Ground-state bootstrap of a soft mode with three components

On the whole of ℝ³, with ħ = 1, H = ½(p_x² + p_y² + p_z²) + V and
  V = 0.5(x² + y² + z²) + 0.1(x² + y² + z²)² + (x²y² + x²z² + y²z²) + 0.5xyz.
Bound the ground energy E₀ on both sides.

Bounds, including derived ones, are rounded outwards (lower ones down, upper ones up). Widths, growth factors and percentages come from the printed numbers, and keep two significant digits.

Expanded, V = 0.1x⁴ + 1.2x²y² + 1.2x²z² + 0.1y⁴ + 1.2y²z² + 0.1z⁴ + 0.5xyz + 0.5x² + 0.5y² + 0.5z². The ground state is invariant under (y, z) → (−y, −z), (x, z) → (−x, −z), (y, z) → (z, y) and (x, y) → (y, x). The partial derivatives of V are
  V_x = 0.4x³ + 2.4xy² + 2.4xz² + 0.5yz + x
  V_y = 2.4x²y + 0.4y³ + 2.4yz² + 0.5xz + y
  V_z = 2.4x²z + 2.4y²z + 0.4z³ + 0.5xy + z
Stationarity, ⟨[H, O]⟩ = 0, gives
  O = xp_x: ⟨p_x²⟩ = 0.4⟨x⁴⟩ + 2.4⟨x²y²⟩ + 2.4⟨x²z²⟩ + 0.5⟨xyz⟩ + ⟨x²⟩
So E₀ = ⟨ε⟩, with ε = 0.3x⁴ + 3.6x²y² + 3.6x²z² + 0.3y⁴ + 3.6y²z² + 0.3z⁴ + 1.25xyz + x² + y² + z².

Every state has ⟨O†O⟩ ≥ 0, and the ground state also has ⟨O†[H, O]⟩ ≥ 0, as O cannot lower its energy. For O = ∂_x + W, with a polynomial W, these are ⟨P⟩ ≥ 0 and ⟨N⟩ ≥ 0, where
  P = xV_x + W² − W_x, N = ½V_xx − 2WV_x + 0.5|∇W|², and likewise in the other variables.

From below:
  O = ∂_x + 1.2x + 0.1yz: P₁ = 0.4x⁴ + 2.4x²y² + 2.4x²z² + 0.01y²z² + 0.74xyz + 2.44x² − 1.2
  O = ∂_y + 1.2y + 0.1xz: P₂ = 2.4x²y² + 0.01x²z² + 0.4y⁴ + 2.4y²z² + 0.74xyz + 2.44y² − 1.2
  O = ∂_z + 1.2z + 0.1xy: P₃ = 0.01x²y² + 2.4x²z² + 2.4y²z² + 0.4z⁴ + 0.74xyz + 2.44z² − 1.2
  ε − 0.5P₁ − 0.5P₂ − 0.5P₃ = 0.1x⁴ + 1.195x²y² + 1.195x²z² + 0.1y⁴ + 1.195y²z² + 0.1z⁴ + 0.14xyz − 0.22x² − 0.22y² − 0.22z² + 1.8
This equals 1.66 + y²z² + x²y² + Σ vᵀGv, where the positive pivots of G's Gaussian elimination show that it is a sum of squares:
  v = (z², y², x², 1), G = [0.1, 0.0975, 0.0975, −0.11; 0.0975, 0.1, 0.0975, −0.113; 0.0975, 0.0975, 0.1, −0.11; −0.11, −0.113, −0.11, 0.14], pivots ≈ 0.10, 0.0049, 0.0037, 0.012
  v = (xz, y), G = [1, 0.07; 0.07, 0.006], pivots ≈ 1.0, 0.0011
Hence E₀ ≥ 1.66.

From above:
  O = ∂_x + 2.2x: N₄ = −1.76x⁴ − 10.56x²y² − 10.56x²z² − 2.2xyz − 3.8x² + 1.2y² + 1.2z² + 2.92
  O = ∂_y + 2.2y: N₅ = −10.56x²y² − 1.76y⁴ − 10.56y²z² − 2.2xyz + 1.2x² − 3.8y² + 1.2z² + 2.92
  O = ∂_z + 2.2z: N₆ = −10.56x²z² − 10.56y²z² − 1.76z⁴ − 2.2xyz + 1.2x² + 1.2y² − 3.8z² + 2.92
  −ε − 0.3N₄ − 0.3N₅ − 0.3N₆ = 0.228x⁴ + 2.736x²y² + 2.736x²z² + 0.228y⁴ + 2.736y²z² + 0.228z⁴ + 0.73xyz − 0.58x² − 0.58y² − 0.58z² − 2.628
This equals −3.05 + 2.3y²z² + Σ vᵀGv:
  v = (z², y², x², 1), G = [0.228, 0.218, 0.218, −0.2995; 0.218, 0.228, 0.218, −0.2995; 0.218, 0.218, 0.228, −0.29; −0.2995, −0.2995, −0.29, 0.422], pivots ≈ 0.23, 0.020, 0.015, 0.019
  v = (xz, y), G = [2.3, 0.185; 0.185, 0.019], pivots ≈ 2.3, 0.0041
  v = (xy, z), G = [2.3, 0.18; 0.18, 0.019], pivots ≈ 2.3, 0.0049
Hence E₀ ≤ 3.05.

Give weight 1 to x, y and z and weight 2 to each momentum. Both conditions, for all O up to a total weight, and stationarity, for products of two such O, form a semidefinite program in the moments. Its least and greatest ⟨H⟩ bound E₀, and its duals are checked exactly. The width between the bounds is relative to the zero-point energy, E₀ − min V ≈ 2.09.

constraints | free moments | lower | upper | width | seconds
⟨V⟩ with position moments only | 4 | −0.0001 | none | — | 0.02
weight 2, without ⟨O†[H, O]⟩ ≥ 0 | 4 | 1.68 | none | — | 0.03
weight 2 (13 operators) | 5 | 1.68 | 2.93 | 0.60 | 0.05
weight 3 (32 operators) | 12 | 2.0843 | 2.116 | 0.015 | 0.1
weight 4 (71 operators) | 21 | 2.086746 | 2.08709 | 1.6×10⁻⁴ | 0.3
weight 5 (140 operators) | 38 | 2.08676747 | 2.08676827 | 3.8×10⁻⁷ | 1
weight 6 (259 operators) | 61 | 2.08676757 | 2.08676759 | 9.6×10⁻⁹ | 5

Trial states give E₀ ≤ 2.105 (Hartree product) and E₀ ≤ 2.08676759 (24 oscillator states a variable). The bootstrap's upper bound passes the first at weight 4.

With constraints left out at weight 4, each bound's distance from the opposite end of the best interval, [2.08676757, 2.08676759], grows by the factor in brackets:

restriction | lower | upper
momenta appear in no product | 2.0800 (×310) | 2.68 (×1800)
no product of two momenta | 2.08655 (×10) | 2.08713 (×1.1)
no O above weight 2 mixes three variables | 2.086741 (×1.2) | 2.0883 (×4.8)
⟨O†[H, O]⟩ ≥ 0 only to weight 3, stationarity kept | 2.0843 (×110) | 2.116 (×91)
⟨O†O⟩ only to weight 3 | 2.0845 (×110) | 2.0938 (×22)

The same constraints bound other means. The further columns are uncertified.

mean of | certified at weight 4 | a loose optimum at weight 2, without ⟨O†[H, O]⟩ ≥ 0 | Hartree product state
x² | [0.30634, 0.30665] | 0.4094 | 0.30
x²y² | [0.08513, 0.08529] | 0 within 10⁻⁴ | 0.090
x⁴ | [0.27949, 0.28022] | 0.5029 | 0.26
p_x² | [0.82543, 0.82568] | 0.61 | 0.84

The loose optimum has ⟨x⁴⟩/⟨x²⟩² = 3.00, while the true ratio is in [2.972, 2.987]. The variance of x is at least 0.306, so the dipole sum rule makes its polarizability at least 4 × 0.306² ≥ 0.374. A Gaussian with variances 0.3, 0.3 and 0.3 gives E₀ ≤ 2.1050, above the best upper bound by 0.87% of the zero-point energy.